Two bosons in a harmonic trap with a barrier, in one dimension

Two bosons (ħ = m = 1) move in the continuum on the whole line, in the potential v(x) = 0.25x² + exp(−(x − 0.5)²). They have the Rydberg-dressed repulsion w(r) = 1/[1 + (r/2)⁶]. E is the lowest level, and E′ the second level.

Bounds, including those on orbital energies, are rounded outwards (lower ones down, upper ones up). Tabulated gaps come from the printed numbers.

Cutting the line at ±6 with Neumann conditions can only lower E, and v ≥ 9.000 outside. With one or two particles out there, their repulsion dropped and the rest bounded as below, the energy is at least 0.817 + 9.000 = 9.817 or 2 × 9.000 = 18.000. So a lower bound for |x| < 6 holds on the whole line, up to 9.817.

Inside the cuts, orbitals 1 to 3 have energies of at least 0.817, 1.405, 1.988. Dropping w gives E ≥ 2 × 0.817 = 1.634.

A preliminary trial state gives E ≤ 2.41. Bazley's inequality w ≥ P[P(w + c)⁻¹P]⁻¹P − c holds for any projection P and shift c > 0. If P keeps the orbital products with energy under the cutoff 2.41 + c, all others stay at or above 2.41, and a finite matrix gives the bound. For the orbitals (1,1) alone, ⟨w⟩ ≈ 0.875 would become 1/0.9312 − 0.3 ≈ 0.774 at c = 0.3. The cutoff 2.71 keeps (1,1) and (1,2), where 1/(w + 0.3) ≈ [[0.931, −0.169], [−0.169, 1.232]]. From unrounded entries and orbital energies, H becomes [[2.4359, 0.1506], [0.1506, 2.7552]], which gives 2.376. The best trial state's main configurations in the first eight orbitals have these uncertified weights.
orbitals | energy | in that matrix's lowest state | in the best trial state
(1,1) | 2 × 0.817 = 1.634 | 0.8637 | 0.7912
(1,2) | 0.817 + 1.405 = 2.222 | 0.1363 | 0.1071
(1,3) | 0.817 + 1.988 = 2.805 | left out | 0.0518
(2,2) | 2 × 1.405 = 2.810 | left out | 0.0471
(2,3) | 1.405 + 1.988 = 3.393 | left out | 0.0021
all others | – | under 0.0005 | 0.0007

Rayleigh–Ritz with walls at ±6 gives upper bounds, and gaps are relative to w's effect, 0.771.
c | cutoff | Neumann states | lower | upper | gap | time
0.3 | 2.71 | 2 | 2.37 | 2.49 | 16% | 30 ms
2 | 4.41 | 9 | 2.4031 | 2.4068 | 0.48% | 30 ms
5 | 7.41 | 27 | 2.40458 | 2.40494 | 0.047% | 30 ms
10 | 12.41 | 79 | 2.404657 | 2.404684 | 0.0035% | 40 ms
30 | 32.41 | 321 | 2.4046643 | 2.4046663 | 0.00026% | 0.11 s
So 2.4046643 ≤ E ≤ 2.4046663. Even without w, the enclosures of the orbital energies would leave a gap of 1.3×10⁻⁶. The trial state has ⟨w⟩ ≈ 0.585 and largest natural occupations 1.859, 0.139, 0.002, under 0.001.

The same method encloses the other states.
state | bound without w (inside the cuts) | main orbitals and weight | lower | upper | minus E
second level | 2.222 | (1,2), 64% | 2.8176657 | 2.8176678 | [0.4129994, 0.4130035]
third level | 2.805 | (2,2), 46% | 3.3363014 | 3.3363037 | [0.9316351, 0.9316394]

Other repulsions give:
w | E | E′ − E
0.1/[1 + (r/2)⁶] | [1.72178, 1.72179] | [0.57104, 0.57106]
0.25/[1 + (r/2)⁶] | [1.84985, 1.84987] | [0.54204, 0.54207]
0.5/[1 + (r/2)⁶] | [2.05456, 2.05457] | [0.48768, 0.48770]
1.5/[1 + (r/2)⁶] | [2.63074, 2.63075] | [0.49625, 0.49627]